Building the Kantorovich potential of six electrons on 12 sites of a square lattice

A finite lattice model has six electrons, at most one per site. The sites are A (1,0), B (1,1), C (1,2), D (2,2), E (0,3), F (1,3), G (2,3), H (3,3), J (1,4), K (2,4), L (3,4), M (1,5):

    A
    B
    C D
  E F G H
    J K L
    M

The softened Coulomb pair energy 120/√(r² + 1) is rounded to w = 85, 69, 54, 49, 40, 38, 36, 32, 29, 28, 26, 24 at squared distances r² = 1, 2, 4, 5, 8, 9, 10, 13, 16, 17, 20, 25. The mean occupations are ρ = A 0.1, B 0.2, C 0.3, D 0.3, E 0.4, F 0.55, G 0.55, H 0.5, J 0.9, K 0.7, L 0.95, M 0.55. A plan is a mixture of configurations (lists of occupied sites) with these means, and V is the least mean repulsion of any plan. No quantum state with these occupations has less.

The pair energies are
   B  C  D  E  F  G  H  J  K  L  M
A 85 54 49 36 38 36 32 29 28 26 24
B    85 69 49 54 49 40 38 36 32 29
C       85 69 85 69 49 54 49 40 38
D          49 69 85 69 49 54 49 36
E             85 54 38 69 49 36 49
F                85 54 85 69 49 54
G                   85 69 85 69 49
H                      49 69 85 40
J                         85 54 85
K                            85 69
L                               49

Given any potential u on the sites, call a configuration's repulsion minus its sum of u its net energy. If c is the lowest of the 924 net energies, averaging gives V ≥ c + Σ u_i ρ_i. Start from u = 0. The lowest configuration is ABEHLM, so V ≥ c = 85 + 36 + 32 + 26 + 24 + 49 + 40 + 32 + 29 + 38 + 36 + 49 + 85 + 40 + 49 = 650.

If every lowest configuration has at most k electrons in a set S, but ρ(S) > k, raising u on S by δ gains δ(ρ(S) − k), until a fuller configuration ties. Each step scans many sets for an S with a large gain. It lists the configurations that are lowest, then one that ties with them soonest and its present net energy.
1. S = FGHJKL has ρ = 4.15 but gets 2 from ABEHLM. ABFHLM has 3 there, at 691, so δ = 41. Now u = (0, 0, 0, 0, 0, 41, 41, 41, 41, 41, 41, 0), c = 568, V ≥ 738.15.
2. S = BCDEFGHJKLM has ρ = 5.9 but gets 5 from ABEHLM, ABFHLM. BEHJLM has 6 there, at 742 − 41 − 41 − 41 = 619, so δ = 51. Now u = (0, 51, 51, 51, 51, 92, 92, 92, 92, 92, 92, 51), c = 313, V ≥ 784.05.
3. S = CDEFGJK has ρ = 3.7 but gets at most 2 from ABEHLM, ABFHLM, BEHJLM. ADEHJL has 3 there, at 719 − 51 − 51 − 92 − 92 − 92 = 341, so δ = 28. Now u = (0, 51, 79, 79, 79, 120, 120, 92, 120, 120, 92, 51), c = 257, V ≥ 831.65.
4. S = CDEFGHJKLM has ρ = 5.7 but gets 5 from ADEHJL, ADEJKL, BEHJLM. CEHJLM has 6 there, at 804 − 79 − 79 − 92 − 120 − 92 − 51 = 291, so δ = 34. Now u = (0, 51, 113, 113, 113, 154, 154, 126, 154, 154, 126, 85), c = 87, V ≥ 855.45.
5. S = FGKL has ρ = 2.75 but gets at most 2 from ADEHJL, ADEJKL, BEHJLM, CEHJLM. AEFHKL has 3 there, at 779 − 113 − 154 − 126 − 154 − 126 = 106, so δ = 19. Now u = (0, 51, 113, 113, 113, 173, 173, 126, 154, 173, 145, 85), c = 49, V ≥ 869.7.
6. S = FGHJKM has ρ = 3.75 but gets at most 3 from ADEJKL, AEFHKL, BEFHKL, BEGKLM, DEFKLM. BFHKLM has 4 there, at 814 − 51 − 173 − 126 − 173 − 145 − 85 = 61, so δ = 12. Now u = (0, 51, 113, 113, 113, 185, 185, 138, 166, 185, 145, 97), c = 13, V ≥ 878.7.
7. S = DGHJKLM has ρ = 4.45 but gets at most 4 from AEFHKL, BEFHKL, BEGKLM, BFHKLM, DEFKLM. DEGKLM has 5 there, at 867 − 113 − 113 − 185 − 185 − 145 − 97 = 29, so δ = 16. Now u = (0, 51, 113, 129, 113, 185, 201, 154, 182, 201, 161, 113), c = −51, V ≥ 885.9.
8. S = CJKM has ρ = 2.45 but gets 2 from BEGKLM, BFHKLM, DEFKLM, DEGKLM, DEHJKL. CEHJKL has 3 there, at 880 − 113 − 113 − 154 − 182 − 201 − 161 = −44, so δ = 7. Now u = (0, 51, 120, 129, 113, 185, 201, 154, 189, 208, 161, 120), c = −65, V ≥ 889.05.
9. S = ACDFGJ has ρ = 2.7 but gets at most 2 from BEGKLM, BFHKLM, CEHJKL, DEFKLM, DEGKLM, DEHJKL. AEGJKL has 3 there, at 810 − 113 − 201 − 189 − 208 − 161 = −62, so δ = 3. Now u = (3, 51, 123, 132, 113, 188, 204, 154, 192, 208, 161, 120), c = −71, V ≥ 891.15.
10. S = JKM has ρ = 2.15 but gets 2 from AEGJKL, CEHJKL, DEFKLM, DEGJLM, DEGKLM, DEHJKL, DFHJLM. DEHJKM has 3 there, at 859 − 132 − 113 − 154 − 192 − 208 − 120 = −60, so δ = 11. Now u = (3, 51, 123, 132, 113, 188, 204, 154, 203, 219, 161, 131), c = −93, V ≥ 892.8.
11. S = EFGHJKLM has ρ = 5.1 but gets 5 from AEGJKL, CEHJKL, DEFKLM, DEGJLM, DEGKLM, DEHJKL, DEHJKM, DFHJLM, DFJKLM. EFHKLM has 6 there, at 880 − 113 − 188 − 154 − 219 − 161 − 131 = −86, so δ = 7. Now u = (3, 51, 123, 132, 120, 195, 211, 161, 210, 226, 168, 138), c = −128, V ≥ 893.5.
12. S = BCFG has ρ = 1.6 but gets at most 1 from AEGJKL, CEHJKL, DEFKLM, DEGJLM, DEGKLM, DEHJKL, DEHJKM, DFHJLM, DFJKLM, EFHKLM, EGHJLM. BEGJKL has 2 there, at 859 − 51 − 120 − 211 − 210 − 226 − 168 = −127, so δ = 1. Now u = (3, 52, 124, 132, 120, 196, 212, 161, 210, 226, 168, 138), c = −129, V ≥ 894.1.
13. S = ABCDEFGHJKM has ρ = 5.05 but gets 5 from 16 configurations. DEHJKM has 6 there, at 859 − 132 − 120 − 161 − 210 − 226 − 138 = −128, so δ = 1. Now u = (4, 53, 125, 133, 121, 197, 213, 162, 211, 227, 168, 139), c = −134, V ≥ 894.15.

No set is short now, yet the lowest configurations still can't be mixed into ρ. Maximizing over all potentials at once, a linear program, gives u = (2, 50.5, 127, 133, 123, 204, 218, 162.5, 213.5, 227.5, 167.5, 137), c = −141.5 and V ≥ 895.225. Its lowest configurations do yield a plan, which attains that bound:
probability | configuration | repulsion | sum of u
0.225 | CFHJLM | 870 | 1011.5
0.225 | DEGJKL | 941 | 1082.5
0.125 | BFHJKL | 884 | 1025.5
0.1 | AEGJKL | 810 | 951.5
0.075 | BFGKLM | 863 | 1004.5
0.075 | CGJKLM | 949 | 1090.5
0.05 | DFHJKM | 936 | 1077.5
0.05 | EGHJLM | 880 | 1021.5
0.025 | DFJKLM | 941 | 1082.5
0.025 | EFHKLM | 880 | 1021.5
0.025 | FGHJLM | 961 | 1102.5
Hence V = 0.225·870 + 0.225·941 + 0.125·884 + 0.1·810 + 0.075·863 + 0.075·949 + 0.05·936 + 0.05·880 + 0.025·941 + 0.025·880 + 0.025·961 = 895.225, which is 93.56 below the mean field, Σ_{i<j} w_ij ρ_i ρ_j ≈ 988.78. Relative to that 93.56, the gap was 262% initially, 68% after step 3, 10% after step 7, 2.6% after step 10 and 1.1% after step 13.